Stark shift of chloro(dimethyl)silane at 80 kV/cm

Treat chloro(dimethyl)silane (SMILES C[SiH](C)Cl) as a rigid rotor with principal axes a, b and c, ignoring nuclear spin. Its calculated dipole (B3LYP/def2-SVPD) is 2.27 D along the a axis and 0.13 D along the c axis. With no angular momentum about the field, a state is a function of the field's direction n = (x, y, z) in the frame (a, b, c). In GHz, with its rounded rotational constants, a coupling of 0.5034 per D·kV/cm and L = −i n×∇ on the unit sphere,

H = 5.31 L_x² + 3.17 L_y² + 2.24 L_z² − 91.4x − 5.2z.

Bound its lowest eigenvalue E, and how well 80 kV/cm orients the dipole. All claims are about this model, not about experiment.

Bounds, including derived ones and any figure marked "at least", are rounded outwards (lower ones down, upper ones up), and the field term's minimum is rounded down. Gaps and percentages come from the printed bounds.

The field term alone gives E ≥ −91.5479. To use the kinetic energy, take Barta's bound E ≥ min Hψ/ψ with ψ = exp(k·n). The linear part of this local energy is (5.41k_x − 91.4)x + (8.48k_z − 5.2)z, when k_y = 0, and the rest is −5.31(n×k)_x² − 3.17(n×k)_y² − 2.24(n×k)_z². Cancelling the linear part, with k ≈ (16.9, 0, 0.613), proves E ≥ −907, worse than before. The better choice k = (3.6, 0, 0.18) has

Hψ/ψ ≈ −71.924x − 3.674z − 0.103x² + 4.108xz − 29.202y² − 41.083z².

Add 41.27(x² + y² + z² − 1), which is zero, and complete the squares:

41.17(x + 0.0499z − 0.8736)² + 12.07y² + 0.0843(z − 0.5026)² − 72.706.

Done in exact fractions, this gives E ≥ −72.71.

From above, k = (4.1, 0, 0.2) has |⟨n⟩| = coth 2|k| − 1/(2|k|) = 0.8781938, with |k| = 4.104875, and energy (0.8781938/4.104875)(2.705·4.1² + 4.24·0.2² − 91.4·4.1 − 5.2·0.2). Hence E ≤ −70.629.

For a convergent ladder, keep the spherical harmonics up to J, and within the rest replace the field term by its minimum, about −91.5479. That lowers H and leaves only shell J + 1 coupled; higher shells lie above 2.24(J + 2)(J + 3) − 91.5479. At J = 0 the coupled levels solve E = −91.4²/[3(−86.14 − E)] − 5.2²/[3(−83.07 − E)], the rest of shell 1 lies at −84.00, and the bound is the least of all these.

J | lower | Ritz (upper) | gap/|E| | time
0 | −112 | 0 | 158% | 5 ms
1 | −103 | −50 | 75% | 5 ms
2 | −90 | −65 | 35% | 6 ms
3 | −76.1 | −69.4 | 9.5% | 7 ms
4 | −71.09 | −70.50 | 0.83% | 8 ms
5 | −70.714 | −70.675 | 0.055% | 8 ms
6 | −70.6942 | −70.6922 | 0.0028% | 10 ms
7 | −70.693349 | −70.693275 | 0.00010% | 10 ms
8 | −70.693323 | −70.693320 | 4.2×10⁻⁶% | 20 ms

So the exponentials miss E by 2.9% from below and 0.091% from above, and the ladder passes them at J = 4 and J = 5. Second-order perturbation theory, −(91.4²/5.41 + 5.2²/8.48)/3 = −516, is too low by at least 440. Harmonic libration about the field, with quanta 20.30 and 24.09, gives half their sum less 91.5479, or −69.35, too high by at least 1.3. Taken alone, the dipole along a gives [−70.580, −70.579] and the dipole along c gives [−0.98191, −0.98190]; their sum is too low by at least 0.86.

E is concave in the field, and its slope against the relative field is −√(91.4² + 5.2²)⟨cos⟩, for the angle between dipole and field. At 79.2 and 80.8 kV/cm it is at least −69.88928 and −71.49794, against at most −70.69332 midway. So (−69.88928 + 70.69332)/0.01 ≤ √(91.4² + 5.2²)⟨cos⟩ ≤ (−70.69332 + 71.49794)/0.01, and for chloro(dimethyl)silane ⟨cos⟩ lies in [0.87827, 0.87891]. The last Ritz state has ⟨n⟩ = (0.878, 0, 0.044), uncertified, for a dipole along (0.998, 0, 0.057). The next eigenvalue of this H, 5.41 above E without a field, lies in [−47.60069, −47.60064] by the last row's matrices, which is 23.0926 to 23.0927 above it.

Gaps and ratios use the printed bounds unless stated. Intermediate decimals and uncertified values are each rounded from full precision. The comparisons with E use the table's best bounds, which are tighter than the worked exponentials'.